Weighted cluster bounds for the t–J model on the body-centred cubic lattice at n = 3/4

Spin-½ electrons move on an infinite three-dimensional lattice, and the operators c are projected so that no site is doubly occupied. The bond vectors, in the lattice basis, are (1,0,0), (0,1,0), (0,0,1), (1,1,1). Each site has eight bonds.

  H = Σ_bonds [−t T_ij + J(S_i·S_j − (1/4) n_i n_j)],

with T_ij = Σ_σ (c†_iσ c_jσ + h.c.), n_i = n_i↑ + n_i↓ and S_i the spin at i. Here t = 1 and J = 2. There are n = 3/4 electrons per site, and e is the ground-state energy per site. How well do clusters of 2 to 10 sites bound e from below?

Bounds are rounded outwards (lower ones down, upper ones up), and a tiny safety margin can shift even round values. Unless stated otherwise, gaps and percentages come from the printed numbers.

Single bonds. First write H as a sum of two-site operators h.
  4 per cell: h = −T_12 + 2 S_1·S_2 − 0.5 n_1 n_2. With N = 0 to 2 electrons the lowest levels are 0, −1 and −2.
A bond holds N = 3/2 on average, and the cheapest mixture has N = 1 and 2, with weights 1/2 and 1/2, so e ≥ 4 × [1/2 × (−1) + 1/2 × (−2)] = −6.0000.

Upper bounds come from trial states. Uncorrelated sites, filled at random, have energy −1.125. A Fermi sea with one fixed spin direction on each site (a net spin of 0.07 per site) gives e ≤ −2.2908. Separate rods holding 7/12 of the bonds, in matrix-product states of bond dimension 120, give e ≤ −2.4803. Large domains of trial states with densities 0 and 1 give e ≤ −2.6434. A gap is the distance from a lower bound to −2.6434, relative to the energy −1.125 + 2.6434 = 1.5184 gained over the uncorrelated sites.

Anderson's clusters. Averaging a ground state over the lattice's symmetries keeps its energy and gives equivalent terms equal means. So if a cluster operator h has the same total coefficient, for each type of term, as one cell of H − μ Σ n_i, then e − 0.75μ = ⟨h⟩, which is at least the lowest level λ of h over all sectors of particle number and Sᶻ. Each bound has its own best μ, and a cluster's means refer to a mixture of the lowest states of h with the right density. The table gives the lower bound on e when each total is shared equally, and when the shares are optimized. Sites are named by position, so 100 is the site at (1,0,0).
row | sites | shape | bonds | largest sector | equal weights | optimized | gap | seconds
(a) | 000 001 011 | path | 2 | 6 | −5.5981 | −5.5001 | 188% | <0.1
(b) | 000 001 011 111 | 4-ring | 4 | 12 | −5.0001 | −5.0001 | 155% | <0.1
(c) | 000 001 010 111 | star | 3 | 12 | −4.8241 | −4.6667 | 133% | <0.1
(d) | 000 001 010 011 111 | three 4-rings | 6 | 30 | −4.4648 | −4.4445 | 119% | 0.1
(e) | 000 001 011 101 112 | star | 4 | 30 | −4.4358 | −4.2501 | 106% | <0.1
(f) | 000 001 011 101 111 112 | six 4-rings | 8 | 90 | −4.1718 | −4.1251 | 98% | 0.1
(g) | 000 011 101 110 111 222 | star | 5 | 90 | −4.2001 | −4.0001 | 89% | 0.1
(h) | 000 001 010 011 101 111 112 | eight 4-rings | 10 | 210 | −4.1878 | −4.0565 | 93% | 0.3
(i) | 000 011 101 111 121 211 222 | star | 6 | 210 | −4.0406 | −3.8334 | 78% | 0.3
(j) | 000 001 010 011 100 101 110 111 | twelve 4-rings | 13 | 560 | −4.1001 | −4.0016 | 89% | 0.6
(k) | 000 011 101 110 111 112 121 211 | star | 7 | 560 | −3.9249 | −3.7143 | 71% | 1
(l) | 000 001 002 011 012 101 102 111 112 | 15 4-rings | 15 | 1680 | −4.0123 | −3.8356 | 79% | 3
(m) | 000 011 101 110 111 112 121 211 222 | star | 8 | 1680 | −3.8368 | −3.6251 | 65% | 2
(n) | 000 001 002 011 012 101 102 111 112 113 | 18 4-rings | 17 | 4200 | −3.9581 | −3.8039 | 76% | 4
(o) | 000 001 011 101 110 111 112 121 211 222 | six 4-rings, four dangling sites | 12 | 4200 | −3.9966 | −3.6074 | 63% | 3
With equal weights (h), (j), (l), (n) and (o) each lose to some smaller cluster. Optimized, (i) with 7 sites beats every equal-weight row. At equal size, optimized (c) beats (b), (e) beats (d), (g) beats (f), (i) beats (h), (k) beats (j), (m) beats (l) and (o) beats (n) despite having fewer bonds.

Number the sites as listed, from 1. Row (a) has bonds 12 23. Its optimized weights, at μ = −2, round to
  h = −4(T_12 + T_23)/2 + 8(S_1·S_2 + S_2·S_3)/2 − 2(n_1 n_2 + n_2 n_3)/2 + 2 n_2.
With 0, 1, 2, … electrons the lowest levels are about 0.00, −2.00, −4.000, −4.000. The proved minimum gives e ≥ −4.0001 − 2 × 0.75 = −5.5001.

Row (f) has bonds 12 15 23 24 26 35 45 56. Its optimized weights, at μ = −3.5, round to
  h = −4(T_12 + T_15 + T_23 + T_24 + T_26 + T_35 + T_45 + T_56)/8 + 8(S_1·S_2 + S_1·S_5 + S_2·S_3 + S_2·S_4 + S_2·S_6 + S_3·S_5 + S_4·S_5 + S_5·S_6)/8 − 2(n_1 n_2 + n_1 n_5 + n_2 n_3 + n_2 n_4 + n_2 n_6 + n_3 n_5 + n_4 n_5 + n_5 n_6)/8 + (n_1 + n_3 + n_4 + n_6)/4 + 2.5(n_2 + n_5)/2.
The levels are about 0.00, −0.75, −1.500, −1.25, −1.00, −1.25, −1.500. The proved minimum gives e ≥ −1.5001 − 3.5 × 0.75 = −4.1251.

Row (g) has bonds 15 25 35 45 56. Its optimized weights, at μ = −3.2, round to
  h = −4(T_15 + T_25 + T_35 + T_45 + T_56)/5 + 8(S_1·S_5 + S_2·S_5 + S_3·S_5 + S_4·S_5 + S_5·S_6)/5 − 2(n_1 n_5 + n_2 n_5 + n_3 n_5 + n_4 n_5 + n_5 n_6)/5 + 3.2 n_5.
The levels are about 0.00, −0.80, −1.600, −1.600, −1.600, −1.600, −1.600. The proved minimum gives e ≥ −1.6001 − 3.2 × 0.75 = −4.0001.

Row (m) has bonds 15 25 35 45 56 57 58 59. In its certificate, at μ = −3.5, h is the sum over rows of the coefficient times the average of the operators.
operators | equal share | mean at equal shares (uncertified) | optimized coefficient, rounded
T_ij, total −4:
  T_15 | 1/8 | 0.15 | −0.5
  T_25, T_35, T_45, T_56, T_57, T_58, T_59 | 7/8 | 0.15 | −3.5
S_i·S_j, total 8:
  S_1·S_5 | 1/8 | −0.23 | 1
  S_2·S_5, S_3·S_5, S_4·S_5, S_5·S_6, S_5·S_7, S_5·S_8, S_5·S_9 | 7/8 | −0.23 | 7
n_i n_j, total −2:
  n_1 n_5 | 1/8 | 0.70 | −0.25
  n_2 n_5, n_3 n_5, n_4 n_5, n_5 n_6, n_5 n_7, n_5 n_8, n_5 n_9 | 7/8 | 0.70 | −1.75
n_i, total 3.5:
  n_1 | 1/9 | 0.73 | 0
  n_2, n_3, n_4, n_6, n_7, n_8, n_9 | 7/9 | 0.73 | 0
  n_5 | 1/9 | 0.88 | 3.5
The levels are about 0.00, −0.50, −1.000, −1.000, −1.000, −1.000, −1.000, −1.000, −1.000, −1.000. The proved minimum gives e ≥ −1.0001 − 3.5 × 0.75 = −3.6251. Equal weights let ⟨n_5⟩ exceed ⟨n_2⟩ by 0.15, and the optimum brings both to about 0.75.

Reweighting (m) gains 0.2117, or 18% of its gap at equal weights. By the unrounded bounds of separate runs, reweighting only n_i gives over 99% of that gain, only T_ij gives under 1%, only S_i·S_j gives under 1% and only n_i n_j gives under 1%. Reweighting all but n_i gives under 1%, all but T_ij gives over 99%, all but S_i·S_j gives over 99% and all but n_i n_j gives over 99%.

The gap 0.9817 of (m) splits among the terms of H by the difference of their uncertified means:
term | coefficient per site | mean in the bound | in the best trial state | part of the gap
T_ij | −4 | 0.125 | 0.000 | 0.500
S_i·S_j | 8 | −0.219 | −0.143 | 0.608
n_i n_j | −2 | 0.687 | 0.750 | −0.126

Result: −3.6074 ≤ e ≤ −2.6434, a gap of 63%. The lower bound comes from row (o), by a separate certificate that is not shown. The best single-domain mean-field energy found, −2.2908, is too high by 0.3526 to 1.3166.